Casimir bounds for Fe₁₂ as a cuboctahedron

All 12 sites are Fe³⁺ (s = 5/2). H = Σ J Sᵢ·Sⱼ over 24 bonds (model values, cm⁻¹):
J = 40 on the path 1–2–…–12, 1–3, 1–6, 1–7, 2–8, 2–9, 3–5, 4–9, 4–10, 5–11, 6–11, 7–12, 8–12, 10–12
Bound E₀, the lowest of its 2.2×10⁹ energies, by splitting H into solvable pieces.

Bounds are rounded outwards (lower ones down, upper ones up). Gaps, the slack and its shares come from the printed numbers.

If H is a sum of pieces, E₀ is at least the sum of their lowest eigenvalues. S(A) sums the spins on the sites A, so S(A)² = Σ s(s+1) + 2Σ Sᵢ·Sⱼ. Two such spins of sizes a and b, coupled to c (written a ⊗ b → c), have S(A)·S(B) = [c(c+1) − a(a+1) − b(b+1)]/2. Images are under the 48 symmetries generated by (1 2)(4 5)(6 9)(7 8)(10 11), (2 3)(4 9)(5 8)(6 7)(11 12) and (1 6 11 10 9 2)(3 7 5 12 4 8).

Minimizing each bond, E₀ ≥ −24×40×(5/2)×(5/2 + 1) = −8400. That would need S₁·S(2,3,6,7) = −4×8.75 = −35, below its minimum −27.5.

A star is a site with some of its neighbours. A linear program shares the couplings among stars:
  20 S₁·S(2,3,6,7) ≥ −20×(5/2)×(10 + 1) = −550 [12 images]
Pairs in several pieces get their full J: 2×20 = 40 on 1–2 (and pairs equivalent by symmetry). So E₀ ≥ −12×550 = −6600. No weights do better: ⟨Sᵢ·Sⱼ⟩ = −6.875 on 1–2, 1–3, 1–6, 1–7, 2–3, 2–8, 2–9, 3–4, 3–5, 4–5, 4–9, 4–10, 5–6, 5–11, 6–7, 6–11, 7–8, 7–12, 8–9, 8–12, 9–10, 10–11, 10–12, 11–12 obeys all such inequalities at this energy. But it makes S(1,2,3)² = 26.25 + 2×(−3×6.875) = −15, below its minimum 0.75.

Adding triangles:
  20 S(1,2,3)² ≥ 20×(1/2)×(3/2) = 15 [8 images]
Subtract the squares' s(s+1) terms, 480×8.75 = 4200. So E₀ ≥ 8×15 − 4200 = −4080. Bicliques such as S(1,5)·S(3,6) gain nothing.

S(A)², S(B)² and S(A)·S(B) commute, so mixed pieces are solvable too, bonded or not:
  0.7 S₁·S(2,6,9,10,11) + 0.4 S(2,6,9,10,11)² is least at 5/2 ⊗ 5/2 → 0: 0.7×(−8.75) + 0.4×8.75 = −2.625 [24 images]
  −4.6 S(1,2,3)·S(4,9,10) + 2.2 S(1,2,3)² + 2.2 S(4,9,10)² is least at 1/2 ⊗ 1/2 → 1: −4.6×0.25 + 2.2×0.75 + 2.2×0.75 = 2.15 [12 images]
  11.1 S₁·S(2,3,6,7) + 2.3 S(2,3,6,7)² is least at 5/2 ⊗ 6 → 7/2: 11.1×(−17.5) + 2.3×42 = −97.65 [12 images]
Pairs in several pieces get their full J: 2×11.1 + 4.6 + 3×4.4 + 4×0.8 + 2×0.7 − 4.6 = 40 on 1–2; 4.6 + 4×0.8 + 2×0.7 − 2×4.6 = 0 on 1–4; 2×4.6 − 2×4.6 = 0 on 1–5; 8×0.8 + 4×0.7 − 2×4.6 = 0 on 1–10 (and pairs equivalent by symmetry). Subtract the squares' s(s+1) terms, 316.8×8.75 = 2772. So E₀ ≥ −24×2.625 + 12×2.15 − 12×97.65 − 2772 = −3981.

Any state's mean energy bounds E₀ from above. A collinear state with 2, 5, 7, 10 down frustrates 1–3, 1–6, 3–4, 4–9, 6–11, 8–9, 8–12, 11–12 and gives −16×250 + 8×250 = −2000. In a coupled state Sᵢ acts as gᵢS(A) (projection theorem), with g = 1 at first. Joining A to B adds the energy K times the product S(A)·S(B), where K = Σ J gᵢgⱼ over the bonds between them:
  Align S(1,5,8,10) to 10: g = 1/4.
  Align S(2,4) to 5: g = 1/2.
  Align S(3,9) to 5: g = 1/2.
  Align S(6,12) to 5: g = 1/2.
  Align S(7,11) to 5: g = 1/2.
  S(2,4) with S(3,9), 5 ⊗ 5 → 5: product (30 − 30 − 30)/2 = −15, K = 4×40×(1/2)×(1/2) = 40, energy −600; g scales by 1/2 and 1/2.
  S(6,12) with S(7,11), 5 ⊗ 5 → 5: product (30 − 30 − 30)/2 = −15, K = 4×40×(1/2)×(1/2) = 40, energy −600; g scales by 1/2 and 1/2.
  S(2,3,4,9) with S(6,7,11,12), 5 ⊗ 5 → 10: product (110 − 30 − 30)/2 = 25, K = 0, energy 0; g scales by 1/2 and 1/2.
  S(1,5,8,10) with S(2,3,4,6,7,9,11,12), 10 ⊗ 10 → 0: product (0 − 110 − 110)/2 = −110, K = 16×40×(1/8)×(1/4) = 20, energy −2200.
So E₀ ≤ −2×600 − 2200 = −3400, with S = 0.

method | certified E₀ | relative gap to −3545.1
24 bonds | ≥ −8400.0 | 137%
+ 132 stars | ≥ −6600.0 | 86%
+ 8 triangles | ≥ −4080.0 | 15%
+ 6 bicliques | ≥ −4080.0 | 15%
48 pieces as above | ≥ −3981.0 | 12%
best mixed pieces found on pairs, ≤ 6 connected sites, stars or bicliques (<0.1 s) | ≥ −3978.0 | 12%
SDP, ⟨O†O⟩ ≥ 0 for O linear in the spins (4 moments, <0.1 s) | ≥ −4200.1 | 18%
SDP, O quadratic (73 moments, 0.2 s) | ≥ −3734.5 | 5.3%
collinear | ≤ −2000.0 | 44%
coupled | ≤ −3400.0 | 4.1%
matrix-product state (80 multiplets kept, S = 0, 5 s) | ≤ −3545.1 | 0

Uncertified ⟨Sᵢ·Sⱼ⟩, averaged over images, in the matrix-product state (coupled state in brackets): −3.69 (−3.54) on 1–2. The last split's slack, −3545.1 + 3981 = 435.9, divides among its pieces by how far their means in that state (from unrounded correlations) exceed their minima:
piece | mean | minimum | share with images
−4.6 S(1,2,3)·S(4,9,10) + 2.2 S(1,2,3)² + 2.2 S(4,9,10)² | 24.3 | 2.15 | 61%
11.1 S₁·S(2,3,6,7) + 2.3 S(2,3,6,7)² | −89.6 | −97.65 | 22%
0.7 S₁·S(2,6,9,10,11) + 0.4 S(2,6,9,10,11)² | 0.44 | −2.625 | 17%